Rydberg blockade on a 22-site patch of the square lattice, at detuning Δ = 4

22 atoms sit on a square grid of spacing 1 (dots are empty):
  .  1  2  3
  4  5  6  7
  8  9 10 11
 12 13 14 15
 16 17 18 19
  . 20 21 22
A radius of 2.1 blockades 86 pairs. No such pair may be doubly excited. In units of half the Rabi frequency, H = −Σ σˣᵢ − Δk on the allowed configurations, where k counts excited atoms and Δ = 4. Bound the lowest energy E₀.

Bounds, including those on Hψ/ψ, ⟨k⟩ and the cliques' levels, are rounded outwards (lower ones down, upper ones up). Widths come from the printed bounds.

Keeping the blockade only inside the cliques {1,4,5,6,9}, {2,3}, {7,10,11,15}, {8,12,13,16}, {14,17,18,19,21}, {20,22} enlarges the space, which can only lower the energy. Each clique is then a superatom whose drive grows as √size, with lowest level −(4 + √(16 + 4×5))/2 = −5, −(4 + √(16 + 4×4))/2 > −4.829 and −(4 + √(16 + 4×2))/2 > −4.45, so E₀ ≥ −2×5 − 2×4.829 − 2×4.45 = −28.558.

Off-diagonal elements are ≤ 0, so E₀ ≥ min Hψ/ψ for any ψ > 0 (Barta). The N(k) configurations with k excitations leave at most F(k) atoms free to be excited. Take ψ = 1.1ᵏ. Then Hψ/ψ (last column) is lowest for an excited set that leaves the most free:
k | N | such a set | its free atoms | F | −k/1.1 − 4k − 1.1F ≥
0 | 1 | {} | {1…22} | 22 | −24.2
1 | 22 | {3} | {4,5,8,9,10,12…22} | 16 | −22.51
2 | 145 | {1,7} | {8,12,13,14,16…22} | 11 | −21.92
3 | 334 | {1,7,8} | {14,17…22} | 7 | −22.43
4 | 237 | {2,4,11,22} | {13,16,17} | 3 | −22.94
5 | 32 | {1,7,8,14,20} | {} | 0 | −24.55
So this ψ gives E₀ ≥ −24.55. From above, ψ = 5ᵏ weights the rows by N×25ᵏ, mostly k = 3 (1.27%), k = 4 (22.56%) and k = 5 (76.15%). The unrounded weights give ⟨k⟩ ≥ 4.748, so E₀ ≤ −(4 + 2/5)⟨k⟩ ≤ −20.89.

Now let ψ be any function of k. Barta gives E₀ ≥ −23.45 if every ratio r(k) = ψ(k+1)/ψ(k) has F(k)r(k) ≤ 23.45 − 4k − k/r(k−1). Rounding each down:
  r(0) = 23.45/22 → 1.065
  r(1) = (23.45 − 4 − 1/1.065)/16 → 1.156
  r(2) = (23.45 − 8 − 2/1.156)/11 → 1.247
  r(3) = (23.45 − 12 − 3/1.247)/7 → 1.292
  r(4) = (23.45 − 16 − 4/1.292)/3 → 1.451
and finally 23.45 − 20 − 5/1.451 ≈ 0.0041 ≥ 0. This is a tridiagonal eigenproblem with squared off-diagonals (k+1)F(k) = 22, 32, 33, 28, 15. Rayleigh's upper bound replaces F(k) by its mean (k+1)N(k+1)/N(k), giving 22, 2²×145/22 ≈ 26.4, 3²×334/145 ≈ 20.7, 4²×237/334 ≈ 11.4, 5²×32/237 ≈ 3.38.

Or each excited atom brings its own factor:
atoms | neighbours | factor | true occupation ≈
3, 22 | 3: {1,2,6,7,11} | 1.36 | 0.48
1, 20 | 1: {2…6,9} | 1.36 | 0.02
2, 21 | 2: {1,3,5,6,7,10} | 1.36 | 0.37
4, 16 | 4: {1,5,6,8,9,12} | 1.27 | 0.78
7, 19 | 7: {2,3,5,6,10,11,15} | 1.12 | 0.06
8, 12 | 8: {4,5,9,10,12,13,16} | 1.18 | 0.01
11, 15 | 11: {3,6,7,9,10,14,15,19} | 1.12 | 0.23
5, 17 | 5: {1,2,4,6…10,13} | 1.06 | 0.06
6, 18 | 6: {1…5,7,9,10,11,14} | 0.18 | 0.0001
9, 13 | 9: {1,4,5,6,8,10…14,17} | 1 | 0.05
10, 14 | 10: {2,5…9,11,13,14,15,18} | 1.06 | 0.22
Of the 771 configurations, none is worse than the first of these three:
  {6,8,15,17} excited, none free: −16 − 1/0.18 − 1/1.18 − 1/1.12 − 1/1.06 ≥ −24.240
  {3,5,12,15,21} excited, none free: −20 − 2/1.36 − 1/1.06 − 1/1.18 − 1/1.12 ≥ −24.155
  {3,10,12,19,20} excited, none free: −20 − 2/1.36 − 1/1.06 − 1/1.18 − 1/1.12 ≥ −24.155
So E₀ ≥ −24.240, against −24.55 with one factor.

Barta's and Rayleigh's bounds, each optimized separately, with parameters counted after symmetry and widths relative to the 1.8766 that driving provably gains below −20:
  ψ(k), from the two tridiagonal eigenvalues (5 parameters): [−23.4476, −20.9910], 131%
  a factor per excited atom (11 parameters): [−24.1507, −21.6780], 132%
  × a function of k (15 parameters): [−23.0813, −21.6894], 74%
  × a factor per free atom (26 parameters, 0.1 s): [−22.2680, −21.8279], 23%
  × pair factors at distance 2 in the blockade graph (73 parameters, 0.5 s): [−22.0433, −21.8599], 9.8%
  eigenvector (all 771 configurations): [−21.8767, −21.8766]

Eigenvectors also give E₀ ≥ −20.7387 at Δ = 3.75 and −23.0265 at 4.25. By concavity in Δ, the ground state's ⟨k⟩ lies between 4(21.8766 − 20.7387) = 4.5516 and 4(23.0265 − 21.8766) = 4.5996. So a measurement finds one of the 32 maximum independent sets with probability ≥ ⟨k⟩ − 4 ≥ 0.5516 (numerically 0.65).